A ring of 24 squares around 1/3 of a flux quantum

· · · · · A ·
· · · B C D ·
· · E F G H ·
· I J K ○ L M
· N O P Q R S
T U V W X · ·

A flux f = 1/3 threads the hole ○, and the lettered unit squares are field-free, with Neumann walls. Bound the lowest eigenvalue λ₁ of the continuum magnetic Laplacian.

Bounds, including those on the difference between two levels, are rounded outwards (lower ones down, upper ones up). Gaps and that difference come from the printed bounds.

For an upper bound, let ψ have constant modulus, and let its phase change only across the strips from the hole to the outside: CG, LM and QX of length 2; IJK of length 3. They add like resistors, to Σ1/length = 11/6, so λ₁ ≤ (2π/3)²/(24×11/6) ≤ 0.0997.

From below, split ψ into its means on the squares and a remainder, which costs at least π². That gives 1/λ₁ ≤ 1/a + 1/π², where a is the lowest level of the squares' graph Laplacian, with the phase 2π/3 on PQ and WX. Less 0.0279, that matrix has these Gaussian pivots:

square | neighbours | diagonal | pivot
A | D | 0.9721 | 0.972
B | C F | 1.9721 | 1.972
C | B D G | 2.9721 | 2.465
D | A C H | 2.9721 | 1.538
E | F J | 1.9721 | 1.972
F | B E G K | 3.9721 | 2.826
G | C F H | 2.9721 | 1.898
H | D G L | 2.9721 | 1.392
I | J N | 1.9721 | 1.972
J | E I K O | 3.9721 | 2.816
K | F J P | 2.9721 | 1.840
L | H M R | 2.9721 | 2.193
M | L S | 1.9721 | 1.516
N | I O U | 2.9721 | 2.343
O | J N P V | 3.9721 | 2.838
P | K O Q W | 3.9721 | 2.781
Q | P R X | 2.9721 | 2.613
R | L Q S | 2.9721 | 2.004
S | M R | 1.9721 | 0.463
T | U | 0.9721 | 0.972
U | N T V | 2.9721 | 1.373
V | O U W | 2.9721 | 1.375
W | P V X | 2.9721 | 1.251
X | Q W | 1.9721 | 0.0014

All 24 are positive, so a > 0.0279 and λ₁ ≥ 0.0278. On Crouzeix–Raviart triangles of diameter h:

h | edges | Liu's bound | linear Ritz | gap/Ritz | time
1 | 159 | 0.0307 | 0.0407 | 25% | 30 ms
1/2 | 606 | 0.0334 | 0.0375 | 11% | 50 ms
1/4 | 2364 | 0.0345 | 0.0362 | 4.7% | 80 ms
1/8 | 9336 | 0.03505 | 0.03569 | 1.8% | 0.4 s

Given Liu's bound on a higher level, Lehmann–Goerisch with quartic elements encloses two.

f | graph bound | given | λ₁ | λ₂ | strips' bound
1/16 | 0.00105 | λ₃ ≥ 0.361 | 0.001353 to 0.001354 | 0.2085 to 0.2086 | π²/2816 ≤ 0.00351
1/8 | 0.00422 | λ₃ ≥ 0.365 | 0.005374 to 0.005375 | 0.1996 to 0.1998 | π²/704 ≤ 0.0141
1/4 | 0.0163 | λ₃ ≥ 0.375 | 0.02079 to 0.02080 | 0.1703 to 0.1704 | π²/176 ≤ 0.0561
1/3 | 0.0278 | λ₃ ≥ 0.381 | 0.03536 to 0.03537 | 0.1472 to 0.1473 | π²/99 ≤ 0.0997
3/8 | 0.0339 | λ₃ ≥ 0.383 | 0.04321 to 0.04322 | 0.1360 to 0.1361 | 9π²/704 ≤ 0.127
7/16 | 0.0423 | λ₃ ≥ 0.385 | 0.05385 to 0.05386 | 0.1221 to 0.1222 | 49π²/2816 ≤ 0.172
1/2 | 0.0460 | λ₃ ≥ 0.385 | 0.05873 to 0.05875 | 0.1160 to 0.1161 | π²/44 ≤ 0.225

At f = 1/2 they avoid crossing by 0.0572 to 0.0574, and the lower quartic state has these probabilities, in percent and uncertified:

  ·   ·   ·   ·   · 2.3   ·
  ·   ·   · 3.7 2.7 2.0   ·
  ·   · 5.5 4.2 2.3 0.9   ·
  · 7.3 6.3 5.0   ○ 0.1 0.1
  · 7.8 6.8 5.2 2.9 0.7 0.2
9.2 8.3 7.1 5.5 3.9   ·   ·